Lehmann's bounds on two ¹A₁ levels of BeH₃⁵⁺ (60° rhombus, R = 1.25 bohr)

Two electrons move in the continuum around fixed nuclei: Be, H(1), H(2) and H(3) go round a rhombus of side R, whose angle at Be is 60°, where R = 1.25. In atomic units Ĥ = h₁ + h₂ + 1/r₁₂, with h = −∇²/2 − 4/r_Be − 1/r_H(1) − 1/r_H(2) − 1/r_H(3). Energies omit the nuclear repulsion, 3·1/1.25 + 2·4/1.25 + 4/2.165 ≈ 10.648. The point group is C2v, with Be at (0, 0, 0.62), H(1) at (0, 0.63, −0.46), H(2) at (0, 0, −1.55) and H(3) at (0, −0.63, −0.46). In the sector ¹A₁ (totally symmetric), the levels are E₀ ≤ E₁ ≤ …, with each multiplet counted once. Enclose the lowest few together.

Energy bounds are rounded outwards (lower ones and ρ down, upper ones up), and certified gaps are rounded up. The height above E₀ and its percentage come from the printed bounds.

The states of h below −1.17 are counted by the eigenvalues above 1 of its Birman–Schwinger kernel. Expanding that in 2024 Sturmians, with a bound on the rest, shows that eigenvalue number 30 is at most 0.982, so there are only 29: 12×a₁ + 7×b₂ + 7×b₁ + 3×a₂. Gaussian orbitals |i⟩ approximate those, and 6×a₁ + 2×b₂ + 2×b₁ + a₂ more allow for correlation. Bounds on their residuals prove h ≥ Σ eᵢ|i⟩⟨i| − 1.17(1 − P), where P projects on all 40. These are the main ones used below, with their radius about the centre of charge, their mean inverse distance from each kind of centre (which shows where they sit) and their e:

orbital | √⟨r²⟩ | ⟨1/r_Be⟩ | ⟨1/r_H(1)⟩ | ⟨1/r_H(2)⟩ | e
1a₁ | 0.736 | 3.98 | 0.82 | 0.47 | −10.084
2a₁ | 1.01 | 1.03 | 1.30 | 0.85 | −5.068
3a₁ | 1.7 | 1.08 | 0.56 | 0.39 | −3.395
4a₁ | 1.6 | 0.76 | 0.79 | 1.28 | −3.214
5a₁ | 2.2 | 0.59 | 0.61 | 0.49 | −2.356
6a₁ | 1.9 | 0.61 | 0.62 | 0.45 | −2.292
7a₁ | 2.6 | 0.57 | 0.53 | 0.60 | −1.790

Without repulsion a configuration has its bare energy, the sum of its e. A state with an electron outside P is only known to lie above −10.084 − 1.17 = −11.254, a ceiling on every bound from these orbitals. Bazley's projection restores part of the repulsion: by Cauchy–Schwarz, 1/r₁₂ is at least the operator that is (Q r₁₂ Q)⁻¹ on a set Q of configurations and 0 elsewhere, so that replacement lowers every level.

Alone in Q, a configuration is lifted by 1/⟨r₁₂⟩, which is less than its true ⟨1/r₁₂⟩, while the others stay at their bare energies. The lowest few are:

sector | configuration | bare | ⟨r₁₂⟩ | bare + 1/⟨r₁₂⟩ | ⟨1/r₁₂⟩
¹A₁ | (1a₁)² | −10.084 − 10.084 = −20.168 | 0.5503 | −18.35 | 2.49
¹A₁ | 1a₁ 2a₁ | −10.084 − 5.068 = −15.152 | 1.291 | −14.38 | 1.03
¹A₁ | 1a₁ 3a₁ | −10.084 − 3.395 = −13.479 | 1.324 | −12.72 | 1.06
¹A₁ | 1a₁ 4a₁ | −10.084 − 3.214 = −13.298 | 1.923 | −12.78 | 0.742
¹A₁ | 1a₁ 5a₁ | −10.084 − 2.356 = −12.440 | 2.152 | −11.98 | 0.583
¹A₁ | 1a₁ 6a₁ | −10.084 − 2.292 = −12.376 | 1.926 | −11.86 | 0.610
¹A₁ | 1a₁ 7a₁ | −10.084 − 1.790 = −11.874 | 2.540 | −11.48 | 0.583

That projection supplies a ρ ≤ Eₙ. Take the lowest n Ritz functions ψ of K correlated Gaussians, with upper bounds λ and residuals r = (Ĥ − λ)ψ. If their matrix of (Ĥ − x)(Ĥ − ρ) has k negative eigenvalues, then at least k levels lie between x and ρ, so Eₙ₋ₖ > x. That is Lehmann's bound. Even with half its kinetic energy, h is certified to stay above −19.8. So with T the electrons' kinetic energy and any s > 0, Ĥ + c ≥ (T + s)/2 for c = 39.6 + s/2. Dividing the product by Ĥ + c gives a weighted bound, in which (ρ + c)μ takes the place of ‖r‖² when x is near λ, for a certified μ ≥ 2⟨r|(T + s)⁻¹|r⟩. For comparison, "one by one" estimates the gap from applying that to single functions from the top down, each taking as its ρ the better of the result for the level above and Bazley's bound on it.

¹A₁ has 18·19/2 (a₁⊗a₁) + 9·10/2 (b₂⊗b₂) + 9·10/2 (b₁⊗b₁) + 4·5/2 (a₂⊗a₂) = 271 configurations. With Q made from the lowest orbitals:

orbitals | size of Q | E₀ ≥ | E₁ ≥ | E₂ ≥
1 | 1 | −18.351 | −15.152 | −13.479
2 | 3 | −18.322 | −14.353 | −13.479
3 | 4 | −18.320 | −14.350 | −13.479
4 | 5 | −18.317 | −14.349 | −13.479
6 | 12 | −18.272 | −14.310 | −12.721
9 | 21 | −18.265 | −14.304 | −12.719
13 | 34 | −18.263 | −14.302 | −12.718
29 | 140 | −18.245 | −14.290 | −12.685
34 | 198 | −18.168 | −14.258 | −12.641
40 | 271 | −18.044 | −14.234 | −12.629

Take n = 2, ρ = −12.629, s = 10 and c = 44.6. In brackets is each Ritz value's gap to its weighted lower bound, with both rounded outwards:

K | λ₀ | λ₁ | seconds
8 | −17.746 (1.149) | −14.066 (3.680) | 0.3
16 | −17.820 (0.170) | −14.152 (1.198) | 0.5
32 | −17.828 (0.037) | −14.184 (0.256) | 1.3
64 | −17.8310 (0.0042) | −14.189 (0.034) | 4.0
128 | −17.83130 (0.00041) | −14.1903 (0.0029) | 15
256 | −17.831328 (0.000050) | −14.19042 (0.00044) | 61

At K = 256, the certified gaps compare with the estimates from the matrix's diagonal alone:

level | ‖r‖²/(ρ − λ) | unweighted gap | μ(ρ + c)/(ρ − λ) | weighted gap | one by one
E₀ | 1.39/5.202328 ≈ 0.27 | 0.27 | 8.01×10⁻⁶·31.971/5.202328 ≈ 4.9×10⁻⁵ | 0.000050 | 6.7×10⁻⁵
E₁ | 1.31/1.56142 ≈ 0.84 | 0.85 | 2.11×10⁻⁵·31.971/1.56142 ≈ 0.00043 | 0.00044 | 0.00043

level | leading configurations (uncertified) | best enclosure | height above E₀
E₀ | (1a₁)² 98% | [−17.831378, −17.831328] | —
E₁ | 1a₁ 2a₁ 95% | [−14.19086, −14.19042] | [3.640468, 3.640958] (±0.0067%)